Branching on symmetry in a 2-RDM bound: 3 electrons in 5 orbitals of Ni(OH)₂⁻

Ni(OH)₂⁻, linear at the metal. It lies in the yz plane. We keep 3 electrons in 5 localized ROHF/def2-SVP orbitals of the doublet, and freeze the other 44. Filled in the mean field: 1 = dxy(Ni). Half filled: 2 = sd(Ni). Empty: 3 = sd′(Ni), 4 = outer dxy(Ni), 5 = outer sd(Ni). Outer orbitals lie beyond the valence shells.

H = Σ h_pq E_pq + ½ Σ (pq|rs)(E_pq E_rs − δ_qr E_ps), where E_pq = a_p†a_q + b_p†b_q, and a and b annihilate up and down electrons. Our bounds are for this finite model, defined by these rounded integrals, with h_pq = h_qp, (pq|rs) = (qp|rs) = (rs|pq) and all others zero. All energies are in millihartree.
h11 = −1855, h22 = −1088, h33 = −1165, h44 = 146, h55 = 322, h14 = 332, h23 = 543, h25 = 346, h35 = −447
(11|11) = 1017, (11|22) = 538, (11|33) = 710, (11|44) = 671, (11|55) = 620, (22|22) = 376, (22|33) = 438, (22|44) = 419, (22|55) = 398, (33|33) = 579, (33|44) = 512, (33|55) = 516, (44|44) = 538, (44|55) = 480, (55|55) = 488
(12|12) = 11, (13|13) = 18, (14|14) = 139, (15|15) = 13, (23|23) = 117, (24|24) = 10, (25|25) = 57, (34|34) = 10, (35|35) = 102, (45|45) = 20
(11|14) = −251, (11|23) = −276, (11|25) = −177, (11|35) = 182, (22|14) = −82, (22|23) = −120, (22|25) = −76, (22|35) = 74, (33|14) = −145, (33|23) = −194, (33|25) = −126, (33|35) = 106, (44|14) = −97, (44|23) = −146, (44|25) = −93, (44|35) = 72, (55|14) = −103, (55|23) = −156, (55|25) = −100, (55|35) = 69
(12|13) = −10, (12|15) = −8, (12|24) = −2, (12|34) = 6, (12|45) = 5, (13|15) = 5, (13|24) = 8, (13|34) = −1, (13|45) = −14, (14|23) = 98, (14|25) = 73, (14|35) = −97, (15|24) = 3, (15|34) = −10, (15|45) = 2, (23|25) = 74, (23|35) = −84, (24|34) = 2, (24|45) = −9, (25|35) = −63, (34|45) = −5

We want a narrow window on the energy E of the lowest doublet. Does symmetry help more than further positivity conditions? The variational 2-RDM (two-electron reduced density matrix) lower bound, or bootstrap, is a semidefinite program. Its unknowns are the one- and two-body moments (expectation values), and it minimizes ⟨H⟩ under conditions that the true state meets. The moments that it finds, the minimizer, need not be those of any state. They can be taken real, and averaged over spin rotations and the changes of orbitals' signs that leave H unchanged. For an open shell, averaging over rotations makes the program smaller but the bound weaker. We start with the sum rules ⟨N⟩ = 3, ⟨E_pq N⟩ = 3⟨E_pq⟩ and ⟨S²⟩ = ¾, and with ⟨O†O⟩ ≥ 0 for every O that removes two electrons (the P condition), adds two (Q) or moves one (G). Our plan from the start is to branch on a symmetry. In the first step we compare that with some cheap conditions, and then we set a target for the gap. At each later step we try further conditions, going on to larger ones, up to a limit, if none gains much. We shortlist them by their results, and from that list keep the cheapest that meets the target, or else the cheapest that gains at least two thirds as much as the best.

For orbital 1, say, n1 = E11, q1 = n1 − 1, S1 is its spin, and s1 and d1 project on single and double occupation. A configuration lists the number of electrons in each orbital. The upper bound comes from a trial state, here the lowest doublet eigenvector, at −2757.455. Its main configurations, with their weights rounded down, are 12000 76.1%, 11100 19.8%, 10200 1.9%, 11001 1.1%, 10101 0.44%, 02010 0.12%. Numbers are computed in floating point unless they are called proved. Proved bounds are rounded outwards. Unproved energies and gains can be off by 1 in their last digit, as we round them so that they add up. Working uses the printed numbers, an expectation value given without working uses the unrounded moments, and a 0 may be a small number rounded.

Step 1. P, Q and G give −2760.425, which leaves a gap of 2.970. We show a few of the moments, rounded, in units of 10⁻⁴. We mostly pick ones that differ a lot from the trial state's, or that a test below depends on.
moment | meaning | trial state | minimizer
q1 | excess electrons in dxy(Ni) | −41 | 207
s1 | dxy(Ni) singly occupied | 9959 | 9771
q1n4 | excess electrons in dxy(Ni) times electrons in outer dxy(Ni) | −41 | −57
S1·S2 | spin correlation of dxy(Ni) and sd(Ni) | −453 | −568
S1·S3 | spin correlation of dxy(Ni) and sd′(Ni) | 326 | 471
E32² | a pair from sd(Ni) to sd′(Ni) | −2435 | −2486
E41E32 | electrons from dxy(Ni) to outer dxy(Ni) and from sd(Ni) to sd′(Ni) | −548 | −686
Against the trial state, the minimizer changes the terms of H that move no electrons by −0.90. Among the others, it saves most on moving two electrons from dxy(Ni) and sd(Ni) to sd′(Ni) and outer dxy(Ni) (−2.73).

To find the numbered tests, we scan thousands of simple inequalities at the minimizer, and pick a few that it breaks, favouring short ones with a large estimated gain. For contrast, we sometimes add one that it meets.

(1) X = q1 + n4, the electrons in dxy(Ni) and outer dxy(Ni) less 1, takes integer values, so X² ≥ X.
⟨X⟩ = ⟨q1 + n4⟩ = 207 + 59 = 266
⟨X²⟩ = ⟨1 + n4 − s1 + 2 d4 + 2 q1n4⟩ = 10000 + 59 − 9771 + 2(2) + 2(−57) = 178
⟨½X(X − 1)⟩ = ½(178) − ½(266) = −44, which is impossible. The trial state gives 0.3.

Erdahl's T1 condition is ⟨O†O + OO†⟩ ≥ 0 for any sum O of products of three annihilators. The three-body terms cancel. T2 is like T1, but for products of a creator followed by two annihilators. Braces limit O to some orbitals. Three sets in braces give the orbitals for each of O's three factors. We can ask that a few orbitals have a positive reduced density matrix, with only the electron numbers and spins that the other orbitals can complete. Its higher moments are new unknowns, shared with any other condition on those orbitals.
A condition's cost is its number of Lagrange multipliers: one for an equation or inequality, and r(r + 1)/2 for each spin block with r rows, which makes 1000 for P, Q and G. Its least eigenvalue is that of its matrix at the current minimizer, in the moments' units, with a row for each distinct product of operators. Its gain is the rise in the bound when we add it and solve again. A density matrix has a row for each allowed state. Higher moments are chosen to make the least eigenvalue as large as possible, even where kept conditions share them.
To search for good orbitals for a type of condition, we estimate the gains of many choices, solve with up to three of the most promising, and list the best. Other candidates may just take the orbitals of a numbered test. In all we solve with 9 conditions, and list 5.
condition | cost | least eigenvalue | gain
(1) for every choice of orbitals | 10 | – | 0.267
density matrix of {1,4} | 14 | −8.7 | 0.267
T1 on {1,2,4} | 37 | −21 | 0.106
density matrix of {1,2,3} | 70 | −17 | 1.635
T2 on {2,3,5}†{1}{2,3} | 99 | −127 | 0.330

Now consider symmetry. Every term of H changes the number of electrons in {1,4} by an even amount, so an eigenstate can be taken to have a definite parity there, which is that of the number of singly occupied orbitals.
{1,4} is odd in the trial state, which requires −1 + s1 + s4 = 0. The minimizer has ⟨−1 + s1 + s4⟩ = −10000 + 9771 + 54 = −175, which shows that it mixes in the other parity.

We can add the density matrix of such a set with both parities, or branch: solve once with only its even states and once with only its odd ones, and take the lower of the two bounds.
orbitals | both parities | even | odd | gain
{1,4} | −2760.158 | −2738.139 | −2759.139 | 1.286
As planned, we branch on {1,4}, which gains less than the best of the conditions above, even though we put a low cap on their cost. The density matrix with both parities already gives 0.267 of that gain. Adding all of T1 instead would gain 1.731 at a cost of 875. The even branch is already above the trial state, so only the odd one needs more work, and its gap is 1.684. We set a target of 0.2. From now on, a density matrix keeps only the states that can occur in that branch.

Step 2.
moment | meaning | trial state | minimizer
s1 | dxy(Ni) singly occupied | 9959 | 9954
S1·S2 | spin correlation of dxy(Ni) and sd(Ni) | −453 | −548
S1·S3 | spin correlation of dxy(Ni) and sd′(Ni) | 326 | 454
E21² | a pair from dxy(Ni) to sd(Ni) | 3 | −69
E32² | a pair from sd(Ni) to sd′(Ni) | −2435 | −2519

The negative eigenvalues of the whole T1 matrix, over spin orbitals, add up to −363 in those units, with most weight on products of the orbitals 123 (55%), 112 (8%), 125 (6%) and 233 (6%). Those of T2 add up to −1679, led by 2†12 (18%), 3†13 (15%), 2†23 (13%) and 1†23 (12%).

(2) An orbital that is empty or doubly occupied acts as a spin ½ (Anderson's pseudospin), which adding a pair flips. W = ¼[(n1 − 1)(n2 − 1) − (E12² + E21²)] is a product of the pseudospins of dxy(Ni) and sd(Ni). It is ¼ or −¾ if neither is singly occupied, and otherwise 0. So W ≤ ¼(1 − s1).
⟨¼(1 − s1) − W⟩ = ⟨¼ − ¼ s1 − ¼ q1q2 + ½ E21²⟩ = 2500 − ¼(9954) − ¼(−25) + ½(−69) = −16.75, which is impossible. The trial state gives 12.

(3) W = S2·S3 − S1·S3 vanishes unless sd′(Ni) has an unpaired electron. If only orbital 2 has one too, W ≥ −¾, and if only 1 has, W ≥ −¼. If both have, W is 0 in the quartet and ±½√3 in the doublets. So, rounding down, W ≥ −⅞ s3.
⟨⅞ s3 + S2·S3 − S1·S3⟩ = ⅞(2039) + (−1412) − 454 ≈ −82, which is impossible. The trial state gives 67. Mixing in 82/149 ≈ 55% of the trial state would repair it, so alone it can close at most that much of the gap.

T2′ extends T2 by letting each of its two squares add its own single annihilators, on any of the same orbitals, to O. Doublet or quartet limits O to that spin.
We solve with 15 conditions, and list 8.
condition | cost | least eigenvalue | gain
(3) alone | 1 | – | 0.083
T2 on {1}†{2}{3,5} | 13 | −107 | 0.365
(2) for every choice of orbitals | 20 | – | 0.047
T2 on {1,2} | 39 | 27 | 0.000
density matrix of {1,2,3} | 44 | −18 | 0.712
quartet T2 on {1,2,3} | 45 | −34 | 0.210
T1 on {2}{3,5}{1,2,3,5} | 61 | −104 | 0.422
T2′ on {1,2} | 81 | −14 | 0.040
We keep the density matrix of {1,2,3}, and the gap falls to 0.972.

Step 3.
moment | meaning | trial state | minimizer
S1·S3 | spin correlation of dxy(Ni) and sd′(Ni) | 326 | 318
S1·S5 | spin correlation of dxy(Ni) and outer sd(Ni) | 19 | 33
S3·S4 | spin correlation of sd′(Ni) and outer dxy(Ni) | −3 | −8
E32² | a pair from sd(Ni) to sd′(Ni) | −2435 | −2485
E41E52 | electrons from dxy(Ni) to outer dxy(Ni) and from sd(Ni) to outer sd(Ni) | −418 | −472

The negative eigenvalues of T1 add up to −48, led by 123 (60%), 234 (14%), 125 (7%) and 122 (4%). Those of T2 add up to −305, led by 2†12 (12%), 1†23 (11%), 3†13 (10%) and 2†23 (5%).

(4) The spin of dxy(Ni) can couple to outer sd(Ni) only while that holds one electron, and S1·S5 is −¾ in a singlet and ¼ in a triplet. So S1·S5 ≤ ¼ s5.
⟨¼ s5 − S1·S5⟩ = ¼(170) − 33 = 9.5, so it holds. The trial state gives 22.1.

We solve with 30 conditions, and list 12. From a long list like this one we also drop some at random, but never the best of all.
condition | cost | least eigenvalue | gain
(4) for every choice of orbitals | 20 | – | 0.000
T1 on {1,2,3} | 37 | 12 | 0.000
T2 on {1}†{2,3}{2,3,5} | 42 | −11 | 0.147
quartet T2 on {1,2,3} | 45 | 24 | 0.000
T1 on {2}{3,5}{1,2,3,5} | 61 | −2.3 | 0.001
T2′ on {1,2} | 81 | 11 | 0.000
T1 on {1,2,3,5} | 220 | −9.9 | 0.129
T2 on {1,2,3} | 423 | 15 | 0.000
quartet T2 on {2,3,5}†{1,3,4,5}{2,3,4,5} | 465 | −6.7 | 0.159
T2′ on {2,3,5} | 606 | −0.01 | 0.001
quartet T2 on {1,2,3,5}†{1,3,4,5}{2,3,4,5} | 820 | −7.0 | 0.209
all of T1 | 875 | −17 | 0.225
The last addition has cut the gain of quartet T2 on {1,2,3} from 0.210 to 0.000. We keep quartet T2 on {2,3,5}†{1,3,4,5}{2,3,4,5}, and the gap falls to 0.813.

Step 4. The unit is now 10⁻⁵.
moment | meaning | trial state | minimizer
q2n3 | excess electrons in sd(Ni) times electrons in sd′(Ni) | −4494 | −4629
q2n5 | excess electrons in sd(Ni) times electrons in outer sd(Ni) | −583 | −635
S1·S5 | spin correlation of dxy(Ni) and outer sd(Ni) | 194 | 285
S3·S4 | spin correlation of sd′(Ni) and outer dxy(Ni) | −28 | −64
E41E52 | electrons from dxy(Ni) to outer dxy(Ni) and from sd(Ni) to outer sd(Ni) | −4175 | −4623
Against the trial state, the minimizer changes the terms of H that move no electrons by +1.30. Among the others, it saves most on moving two electrons from dxy(Ni) and sd(Ni) to outer dxy(Ni) and outer sd(Ni) (−0.65), then a pair from sd(Ni) to sd′(Ni) (−0.56), then two electrons from dxy(Ni) and sd′(Ni) to outer dxy(Ni) and outer sd(Ni) (−0.53).

The negative eigenvalues of T1 add up to −317, led by 123 (45%), 234 (15%), 225 (10%) and 125 (6%). Those of T2 add up to −1833, led by 1†23 (10%), 3†13 (9%), 3†23 (6%) and 2†23 (5%).

(5) An odd number of electrons in sd′(Ni) and outer sd(Ni) leaves a net spin. With Y = 2 q2 + n3 + n5 − 1 and T = S3 + S5, Y + 2Tz is odd, so its square is at least 1, and averaging over rotations gives 3Y² + 4T² ≥ 3.
⟨Y²⟩ = ⟨5 − 4 q2 − n3 − n5 − 4 s2 + 2 d3 + 2 d5 + 4 q2n3 + 4 q2n5 + 2 n3n5⟩ = 500000 − 4(73585) − 24600 − 1802 − 4(21164) + 2(2089) + 2(58) + 4(−4629) + 4(−635) + 2(497) = 78834
⟨T²⟩ = ⟨¾ s3 + ¾ s5 + 2 S3·S5⟩ = ¾(20422) + ¾(1685) + 2(−367) ≈ 15846
⟨3Y² + 4T² − 3⟩ = 3(78834) + 4(15846) − 300000 = −114, which is impossible. The trial state gives 75.

We solve with 17 conditions, and list 8.
condition | cost | least eigenvalue | gain
(5) for every choice of orbitals | 30 | – | 0.003
T2 on {1,4}†{2,3,5}{2,3,5} | 192 | −86 | 0.189
T2 on {1,2,3} | 423 | 161 | 0.000
T2′ on {2,3,5} | 606 | −0.06 | 0.000
all of T1 | 875 | −77 | 0.118
quartet T2 | 1275 | −25 | 0.091
T2′ on {1,2,3,5} | 2928 | −103 | 0.168
T2 on {1,2,3,4}†{1,2,5}{2,3,4,5} | 3906 | −84 | 0.284
We keep T2 on {1,2,3,4}†{1,2,5}{2,3,4,5}, and the gap falls to 0.529.

Step 5. The unit is now 10⁻⁴.
moment | meaning | trial state | minimizer
S1·S3 | spin correlation of dxy(Ni) and sd′(Ni) | 326 | 317
S1·S5 | spin correlation of dxy(Ni) and outer sd(Ni) | 19 | 27
S3·S4 | spin correlation of sd′(Ni) and outer dxy(Ni) | −3 | −5
E41E52 | electrons from dxy(Ni) to outer dxy(Ni) and from sd(Ni) to outer sd(Ni) | −418 | −456
E41E53 | electrons from dxy(Ni) to outer dxy(Ni) and from sd′(Ni) to outer sd(Ni) | 95 | 115

The negative eigenvalues of T1 add up to −9, led by 224 (20%), 223 (18%), 225 (17%) and 113 (11%). Those of T2 add up to −57, led by 4†11 (7%), 5†24 (6%), 1†23 (6%) and 2†12 (5%).

We solve with 7 conditions, and list 5.
condition | cost | least eigenvalue | gain
density matrix of {1,2,4,5} | 78 | – | 0.283
all of T1 | 875 | −1.7 | 0.022
quartet T2 | 1275 | −0.65 | 0.028
T2 on {2,3,4,5}†{1,2,4}{1,2,3,4,5} | 4236 | −4.4 | 0.104
all of T2 | 9150 | −4.9 | 0.416
We keep all of T2, and the gap falls to 0.113.

That meets the target. Without branching, the same additions and the density matrix of {1,4} with both parities would leave 0.563. For comparison, the odd branch would leave 0.747 with all of T1 at a cost of 875, or 0.006 with all of T2′ at a cost of 10455.

For the member of the multiplet with Sz = S, which S₊ annihilates, instead of the average over rotations, P, Q and G alone would cost 2795 and leave an energy gap of 0.413.

For the conditions that we kept, the Lagrange multipliers write H as a constant plus terms with nonnegative expectation values (a sum-of-squares certificate, too long to print). Rounding them and the trial state, checking in exact arithmetic and rounding the result outwards proves that the even branch is at least −2738.140, and that −2757.568 ≤ E ≤ −2757.454.
Evaluating the certificate in the trial state shows where the remaining gap is, rounded so as to add up: 0.018 in P and 0.095 in all of T2. The other conditions have under 0.001 each.